The saturation field of the spin-1 XXZ chain with single-ion anisotropy and biquadratic exchange

Each site n ∈ ℤ has a spin Sₙ of length 1 (ħ = 1), and

H = H₀ − h Sᶻ_total, with H₀ = Σₙ [SˣₙSˣₙ₊₁ + SʸₙSʸₙ₊₁ + 0.25 SᶻₙSᶻₙ₊₁ + (Sᶻₙ)² − 0.5 (Sₙ·Sₙ₊₁)²].

Bracket h_sat, the least h at which the polarized state is a ground state.

Bounds and percentage ranges are rounded outwards (lower ends down, upper ends up), sometimes with a tiny safety margin. Excesses come from the printed numbers.

The polarized state has ⟨H₀⟩ = 0.25 × 1 + 1 − 0.5 × 1 = 0.75 per site. A magnon (one spin lowered by a step) of momentum k costs h + T(k), with T(k) = −1.5 + 2 cos k.

With u = cos k, h + T = h + 2u − 1.5. This is h + 0.5 at k = 0 and h − 3.5 at k = π. Over all k, the largest root in h occurs at k = π. Below it a magnon lowers the energy, so h_sat ≥ h₁ = 3.5, where h + T = 2(u + 1).

N magnons that change H₀ by E prove h_sat ≥ −E/N. A site named twice is lowered twice. On Bloch sums of the magnon pairs S₁S₁, S₁S₂, S₁S₃ and S₁S₄ with momentum 0, H₀ changes by [[−3, 3, 0, 0], [3, −3.25, 2, 0], [0, 2, −3, 2], [0, 0, 2, −3]], with lowest level at most −6.9224, so h_sat ≥ 3.4612, not yet above h₁. Each row below limits the span from the first magnon to the last, in sites, which cramps the larger N.

N | greatest span | states | momentum | mean span | h_sat ≥ | above h₁?
2 | 48 | 49 | 0 | 2.5 | 3.5419 | yes
3 | 24 | 324 | π | 8.2 | 3.5361 | yes
4 | 12 | 430 | 0 | 7.5 | 3.5175 | yes
5 | 8 | 378 | π | 6.3 | 3.3807 | no
6 | 6 | 216 | 0 | 5.4 | 2.9914 | no

The two magnons favour S₁S₂ (28%), S₁S₃ (19%) and S₁S₁ (15%), with the rest spread over other configurations. A matrix-product state of bond dimension 16 has ⟨H₀⟩ ≤ 0.00096 and ⟨Sᶻ⟩ ≥ 0.78876 per site, which gives h_sat ≥ (0.75 − 0.00096)/(1 − 0.78876) ≥ 3.5459.

From above, H is the sum of the translates of

K = Sˣ₁Sˣ₂ + Sʸ₁Sʸ₂ + (1/4) Sᶻ₁Sᶻ₂ + (1/2) [(Sᶻ₁)² + (Sᶻ₂)²] − (1/2) (S₁·S₂)² − h[(1/2) (Sᶻ₁ + Sᶻ₂)],

whose polarized state lies below all its states with 1, 2, 3 and 4 magnons beyond h ≈ 3.500, 3.75000, 1.167 and 0.000, so h_sat ≤ 3.75001. Longer runs of sites, and added terms that cancel between translates, give these upper bounds:

cluster | equal shares | best terms added | excess over 3.5459 | time
S₁S₂ | 3.75001 | 3.75001 | 5.8% | 0.04 s
S₁S₂S₃ | 3.935 | 3.665 | 3.4% | 0.06 s
S₁…S₄ | 3.948 | 3.62501 | 2.2% | 0.09 s
S₁…S₅ | 3.922 | 3.603 | 1.6% | 0.3 s

So 3.5459 ≤ h_sat ≤ 3.603, which exceeds h₁ by 1.3 to 3.0%. The lower bound comes from the matrix-product state, and the upper from the row S₁…S₅, by separate certificates that are not printed.

With coupling g on (Sₙ·Sₙ₊₁)², and 2, 3 and 4 magnons kept within spans of only 32, 16 and 10 sites, which can understate or hide their binding:

g | h₁ | reached at | from 2 to 4 magnons | best upper bound on S₁…S₅
−0.25 | 3.5 | k = π | not needed | 3.5001
−0.75 | 3.5 | k = π | 3.8993 (N = 2) | 3.9767
−1 | 3.5 | k = π | 4.3914 (N = 2) | 4.4453
−1.5 | 3.5 | k = π | 5.5068 (N = 2) | 5.5315
−2 | 3.5 | k = π | 6.6882 (N = 2) | 6.7014